²⁷Na in the d5/2–s1/2–d3/2 shell model with a surface delta force, spin 5/2

²⁷Na is modelled as three protons and eight neutrons outside an inert ¹⁶O core, in the finite basis of the orbits 0d5/2, 1s1/2 and 0d3/2 at ε = 0, 0.9 and 5.1 MeV. They interact only through the surface delta force −4πA δ(Ω₁₂), with all radial integrals set to 1 and A = 0.5 MeV for pairs of isospin 0 and 0.7 MeV for isospin 1. Bound E, the lowest of the 2,361 levels with spin I = 5/2.

Bounds are rounded outwards (lower ones down, upper ones up). Gaps come from the printed numbers, and each set of other percentages is rounded to sum to 100%, counting any unlisted rest.

Diagonal elements of the interaction V, in MeV:
d5/2–d5/2, J = 0…5: −2.10, −0.81, −0.48, −0.46, −0.20, −0.71
d5/2–s1/2, J = 2, 3: −0.40, −1.00 (T = 0) and −0.84, 0 (T = 1)
d5/2–d3/2, J = 1…4: −1.80, −0.71, −0.37, −0.71 (T = 0) and 0, −0.24, 0, −0.80 (T = 1)
s1/2–s1/2, J = 0, 1: −0.70, −0.50
s1/2–d3/2, J = 1, 2: −1.00, −0.60 (T = 0) and 0, −0.56 (T = 1)
d3/2–d3/2, J = 0…3: −1.40, −0.60, −0.28, −0.60
Between J = 0 pairs in d5/2, s1/2, d3/2, V ≈ [−2.10, −1.21, −1.71; −1.21, −0.70, −0.99; −1.71, −0.99, −1.40].

Average over all determinants of protons (d5/2)³, neutrons (d5/2)⁶ (s1/2)². Pair counts times means of the unrounded V, isospin 0 then 1, are 10.5·(−0.643) + 25.5·(−0.420) for d5/2–d5/2, 3·(−0.750) + 15·(−0.350) for d5/2–s1/2 and 1·(−0.700) for s1/2–s1/2. With Σε = 1.8, this centroid, taken without regard to spin, is −23.86.

H is the sum over 55 pairs of V + (ε₁ + ε₂)/10, whose lowest eigenvalues, with their (J, T), are at least −3.878 (0, 1), −2.656 (1, 0), −2.103 (2, 1) and −1.593 (3, 0). So E ≥ 55·(−3.878) ≥ −213.29. By Sasaki's bound one pair state holds at most (11 − 1)/2 = 5 pairs, so filling the multiplets gives E ≥ 15·(−3.878) + 15·(−2.656) + 25·(−2.103) ≥ −150.59.

Minimizing ⟨H⟩ over two-body density matrices that obey necessary conditions gives a lower bound. Coupled to good angular momentum, the matrix has 63 entries, with ⟨I²⟩ = 35/4 (which fixes the spin only on average) and ⟨T²⟩ ≥ 35/4. D, Q and G require ⟨O†O⟩ ≥ 0 for O = aa, a†a† and a†a, and T1 and T2 require ⟨O†O + OO†⟩ ≥ 0 for a†a†a† and a†a†a, in blocks labelled by the rank and isospin of O. Where a row's optimum clearly violates a block not yet imposed, one is named. The last row gives up isospin averaging, to fix exactly Z = 3 valence protons.
conditions | blocks, largest size | E ≥ | gap | violated eigenvalue | time
D | 10, 5 | −132.50 | 3316% | G(1, 0): −6.3 | 30 ms
DQ | 20, 5 | −131.34 | 3280% | G(1, 0): −4.5 | 60 ms
DG | 22, 8 | −35.29 | 259% | Q(3, 0): −0.21 | 90 ms
DQG | 32, 8 | −33.77 | 212% | T2(3/2, 1/2): −0.19 | 0.1 s
+T1 | 45, 22 | −32.00 | 156% | T2(3/2, 1/2): −0.10 | 0.2 s
+T2 | 60, 66 | −30.29 | 102% | – | 1 s
+sharp Z | 64, 130 | −28.14 | 35% | – | 16 s
From above, diagonalization (10,014 states, 1 s) gives −27.04. So −28.14 ≤ E ≤ −27.04 MeV, with the lower bound from the +sharp Z row, whose own certificate isn't printed. Gaps to that upper bound are shares of 3.18 MeV, the trial state's gain below the centroid.

In the trial state, the DQG certificate's squares make up its gap of 6.73 MeV (G 81%, D 11%, Q 8%). Of its 12 G blocks, these matter most. Listed, from unrounded values, are the lowest eigenvalue at the DQ optimum, the MeV lost if the block is dropped, its squares' value in the trial state, and the main transitions in its leading square.
block | eigenvalue | loss | value | transitions
(1, 0) | −4.50 | 12 | 0.52 | 57% d3/2→d5/2, 22% d3/2→d3/2, 8% d5/2→d3/2
(3, 0) | −2.56 | 5.9 | 1.23 | 28% s1/2→d5/2, 24% d5/2→s1/2, 23% d5/2→d5/2
(2, 0) | −3.23 | 2.7 | 0.59 | 51% d3/2→d5/2, 21% d3/2→s1/2, 8% s1/2→d3/2
(2, 1) | −0.79 | 1.9 | 1.72 | 26% d3/2→s1/2, 26% s1/2→d5/2, 18% d3/2→d3/2
(1, 1) | −1.76 | 1.7 | 1.25 | 56% d3/2→d5/2, 17% d5/2→d5/2, 9% s1/2→s1/2
(4, 0) | −1.81 | 0.058 | 0.14 | 80% d3/2→d5/2, 20% d5/2→d3/2

The orbits' occupations (uncertified), and the number of pairs in the fullest J = 0 isotriplet:
optimum | d5/2 | s1/2 | d3/2 | pairs
DQ | 6.00 | 2.00 | 3.00 | 31.95
DQG | 7.13 | 2.28 | 1.59 | 3.18
+T1 | 7.46 | 2.12 | 1.42 | 2.82
+T2 | 7.96 | 2.23 | 0.82 | 2.24
diagonalization | 8.46 | 2.12 | 0.42 | 2.11

The lowest level of each of these spins, with the same H, has these two lower bounds and upper bound:
I | DQG | +T2, proton number fixed exactly | E ≤
1/2 | −34.28 | −28.87 | −26.57
3/2 | −34.10 | −28.61 | −26.72
5/2 | −33.77 | −28.14 | −27.04
7/2 | −33.30 | −27.43 | −25.30
9/2 | −32.69 | −26.45 | −25.11
11/2 | −31.94 | −25.19 | −22.06
13/2 | −31.02 | −23.65 | −21.54
These figures can't order I = 1/2, 3/2 or 7/2 against I = 5/2. Above the I = 5/2 level, I = 9/2 lies at 0.59 to 3.03, I = 11/2 lies at 1.85 to 6.08 and I = 13/2 lies at 3.39 to 6.60 MeV.